Order of two Bloch levels at M in a tetragonal lattice with space group P4₂/ncm

A particle in the infinite continuum has H = −∇² + V, with

V = 3 C₁ + 1.5 C₂ − 1.5 C₃
C₁ = cos x cos y cos z
C₂ = cos 2x + cos 2y
C₃ = sin 2x cos y sin z + cos x sin 2y sin z

The coordinates are the phases bᵢ·r of the cell's reciprocal basis, so ∇² = ∂x² + ∂y² + 1.5∂z², with energies in units of ħ²b₁²/2m. Reciprocal vectors G = (h, j, l) have integer entries, and |G|² = h² + j² + 1.5l².

At Bloch vector k = (1/2, 1/2, 0), sector A is odd under (x, y, z) → (x, −y + π, z + π) and (y + π, x + π, −z). Sector B is even under (y, x, z), and odd under (−x + π, y, z + π). Bound their lowest levels, E_A and E_B, and Δ = E_B − E_A.

Bounds are rounded outwards (lower ones down, upper ones up), and each term in a sum's upper bound is rounded up. Percentages, and bounds on Δ for this V, come from the printed numbers.

Term by term V ≥ −(3×1 + 1.5×2 + 1.5×2) = −9, and subdividing the cell proves V ≥ v = −3.05.

Sector A has symmetrized waves of kinetic energy 0.5, 2, 2.5, …, of which nine are needed.

function | kinetic energy t | mean square
f₁ = cos(x/2 + y/2) + sin(x/2 − y/2) | 0.5 | 1
f₂ = cos(x/2 + y/2) cos z − sin(x/2 − y/2) cos z | 2 | 1/2
f₃ = sin(3x/2 + y/2) − cos(3x/2 − y/2) − sin(x/2 + 3y/2) − cos(x/2 − 3y/2) | 2.5 | 2
f₄ = [sin(3x/2 + y/2) + cos(3x/2 − y/2) + sin(x/2 + 3y/2) − cos(x/2 − 3y/2)] sin z | 4 | 1
f₅ = [sin(3x/2 + y/2) + cos(3x/2 − y/2) − sin(x/2 + 3y/2) + cos(x/2 − 3y/2)] cos z | 4 | 1
f₆ = cos(3x/2 + 3y/2) cos z + sin(3x/2 − 3y/2) cos z | 6 | 1/2
f₇ = cos(5x/2 + y/2) + sin(5x/2 − y/2) + cos(x/2 + 5y/2) + sin(x/2 − 5y/2) | 6.5 | 2
f₈ = [cos(5x/2 + y/2) − sin(5x/2 − y/2) − cos(x/2 + 5y/2) + sin(x/2 − 5y/2)] sin z | 8 | 1
f₉ = [sin(5x/2 + 3y/2) − cos(5x/2 − 3y/2) + sin(3x/2 + 5y/2) + cos(3x/2 − 5y/2)] sin z | 10 | 1

C₁f₁ = (1/4) f₂ + (1/4) f₅ + (1/4) f₆
C₂f₁ = −(1/2) f₃ + (1/2) f₇
C₃f₁ = (1/4) f₄ − (1/4) f₈ + (1/4) f₉
Vf₁ = 0.75 f₂ − 0.75 f₃ − 0.375 f₄ + 0.75 f₅ + 0.75 f₆ + 0.75 f₇ + 0.375 f₈ − 0.375 f₉

So f₁ has energy θ = 0.5, and squared couplings (after normalization) w₂ = 0.75²/2 = 0.28125, w₃ = 0.75²×2 = 1.125, w₄ = 0.375² = 0.140625, w₅ = 0.75² = 0.5625, w₆ = 0.75²/2 = 0.28125, w₇ = 0.75²×2 = 1.125, w₈ = 0.375² = 0.140625 and w₉ = 0.375² = 0.140625. W = V − v is nonnegative with mean 3.05 in f₁, so Cauchy–Schwarz gives W ≥ |Wf₁⟩⟨Wf₁|/⟨f₁, Wf₁⟩ (Aronszajn). This rank-one term lifts the lowest level of −∇² + v from −2.55 to at least E, for any E between that and the next level, −1.05, at which Σ w/(t + v − E) ≤ 3.05²/(E + 2.55) − 3.05. At E = −1.23 the left side is 0.28125/0.18 + 1.125/0.68 + 0.703125/2.18 + 0.28125/4.18 + 1.125/4.68 + 0.140625/6.18 + 0.140625/8.18 ≤ 1.563 + 1.655 + 0.323 + 0.068 + 0.241 + 0.023 + 0.018 = 3.891 and the right is at least 3.997, so E_A ≥ −1.23. V averages 0 in f₃, so f₁ + u f₃ has energy (0.5 − 3 u + 5 u²)/(1 + 2 u²), and u = 0.31 gives E_A ≤ 0.05.

Sector B starts at t = 0.5, 2, 2, …, of which ten are needed.

function | t | mean square
g₁ = sin(x/2 + y/2) − cos(x/2 − y/2) | 0.5 | 1
g₂ = sin(x/2 + y/2) cos z + cos(x/2 − y/2) cos z | 2 | 1/2
g₃ = cos(3x/2 + y/2) + sin(3x/2 − y/2) + cos(x/2 + 3y/2) − sin(x/2 − 3y/2) | 2.5 | 2
g₄ = [cos(3x/2 + y/2) − sin(3x/2 − y/2) + cos(x/2 + 3y/2) + sin(x/2 − 3y/2)] cos z | 4 | 1
g₅ = [cos(3x/2 + y/2) − sin(3x/2 − y/2) + cos(x/2 + 3y/2) + sin(x/2 − 3y/2)] sin z | 4 | 1
g₆ = sin(3x/2 + 3y/2) sin z − cos(3x/2 − 3y/2) sin z | 6 | 1/2
g₇ = sin(3x/2 + 3y/2) cos z − cos(3x/2 − 3y/2) cos z | 6 | 1/2
g₈ = sin(5x/2 + y/2) − cos(5x/2 − y/2) + sin(x/2 + 5y/2) − cos(x/2 − 5y/2) | 6.5 | 2
g₉ = [sin(5x/2 + y/2) + cos(5x/2 − y/2) + sin(x/2 + 5y/2) + cos(x/2 − 5y/2)] sin z | 8 | 1
g₁₀ = [cos(5x/2 + 3y/2) + sin(5x/2 − 3y/2) + cos(3x/2 + 5y/2) − sin(3x/2 − 5y/2)] sin z | 10 | 1

C₁g₁ = −(1/4) g₂ − (1/4) g₄ + (1/4) g₇
C₂g₁ = −(1/2) g₃ + (1/2) g₈
C₃g₁ = (1/4) g₅ − (1/2) g₆ − (1/4) g₉ − (1/4) g₁₀
Vg₁ = −0.75 g₂ − 0.75 g₃ − 0.75 g₄ − 0.375 g₅ + 0.75 g₆ + 0.75 g₇ + 0.75 g₈ + 0.375 g₉ + 0.375 g₁₀

Here θ = 0.5, and w₂ = 0.75²/2 = 0.28125, w₃ = 0.75²×2 = 1.125, w₄ = 0.75² = 0.5625, w₅ = 0.375² = 0.140625, w₆ = 0.75²/2 = 0.28125, w₇ = 0.75²/2 = 0.28125, w₈ = 0.75²×2 = 1.125, w₉ = 0.375² = 0.140625 and w₁₀ = 0.375² = 0.140625. Now W has mean 3.05, and E = −1.23 lies between −2.55 and −1.05. The sum is 0.28125/0.18 + 1.125/0.68 + 0.703125/2.18 + 0.5625/4.18 + 1.125/4.68 + 0.140625/6.18 + 0.140625/8.18 ≤ 1.563 + 1.655 + 0.323 + 0.135 + 0.241 + 0.023 + 0.018 = 3.958, against 3.05²/1.32 − 3.05 ≥ 3.997, so E_B ≥ −1.23. V averages 0 in g₃, so g₁ + u g₃ has energy (0.5 − 3 u + 5 u²)/(1 + 2 u²), and u = 0.31 gives E_B ≤ 0.05.

So far −1.28 ≤ Δ ≤ 1.28, which leaves the order open. Now let P project on a sector's n functions of least kinetic energy, listed above or not. Ritz's upper bound ignores the rest. Schur's lower bound keeps the couplings to them, but lowers V to −3.05 among them. Aronszajn's lowers W = V + 3.05 ≥ 0 to WP(PWP)⁻¹PW, and also bounds the second level, which Temple's inequality needs.

sector | n | Ritz (upper) | Schur | Aronszajn | Temple | (upper − best lower)/splitting | time
A | 1 | 0.50 | −1.63 | −1.23 | no bound | 3167% | 4 ms
A | 3 | 0.03 | −0.58 | −0.47 | −3.92 | 915% | 4 ms
A | 7 | −0.09 | −0.38 | −0.34 | −1.21 | 458% | 4 ms
A | 16 | −0.252 | −0.268 | −0.267 | −0.374 | 27% | 5 ms
A | 37 | −0.26301 | −0.26402 | −0.26399 | −0.27676 | 1.8% | 7 ms
A | 85 | −0.2638742 | −0.2638798 | −0.2638797 | −0.2640101 | 0.010% | 18 ms
A | 190 | −0.26387925 | −0.26387927 | −0.26387928 | −0.26387949 | 3.7×10⁻⁵% | 67 ms
B | 1 | 0.50 | −1.65 | −1.23 | no bound | 3167% | 3 ms
B | 3 | 0.34 | −1.54 | −1.00 | no bound | 2453% | 3 ms
B | 7 | −0.08 | −0.50 | −0.43 | −1.93 | 641% | 3 ms
B | 17 | −0.281 | −0.334 | −0.328 | −0.636 | 86% | 4 ms
B | 38 | −0.3165 | −0.3190 | −0.3188 | −0.3492 | 4.2% | 6 ms
B | 88 | −0.318483 | −0.318517 | −0.318516 | −0.319282 | 0.060% | 15 ms
B | 196 | −0.31851309 | −0.31851313 | −0.31851315 | −0.31851472 | 7.3×10⁻⁵% | 63 ms

Hence −0.05463388 ≤ Δ ≤ −0.05463382, and B is lower. Among all the levels at this k (uncertified), E_A is shared by bands 3 and 4 and E_B is shared by bands 1 and 2.

First-order perturbation theory gives Δ = 0, missing the splitting. Second order gives 0.5 − 0.28125/1.5 − 1.125/2 − 0.703125/3.5 − 0.28125/5.5 − 1.125/6 − 0.140625/7.5 − 0.140625/9.5 ≈ −0.7231 for A, which is provably too low, by about 841% of |Δ|. For B it gives 0.5 − 0.28125/1.5 − 1.125/2 − 0.703125/3.5 − 0.5625/5.5 − 1.125/6 − 0.140625/7.5 − 0.140625/9.5 ≈ −0.7742, which is provably too low, by about 834% of |Δ|.

By Hellmann–Feynman, ⟨C⟩ is a level's slope in that term's amplitude. Every term has mean 0 in f₁ and g₁. The means in the converged states are uncertified, and the last column is proved.

term | mean in state A | in state B | Δ without the term
C₁ | −0.06 | −0.06 | [−0.0558, −0.0557]
C₂ | −0.70 | −0.70 | [−0.0245, −0.0244]
C₃ | 0.03 | 0.10 | [−0.000001, 0.000001]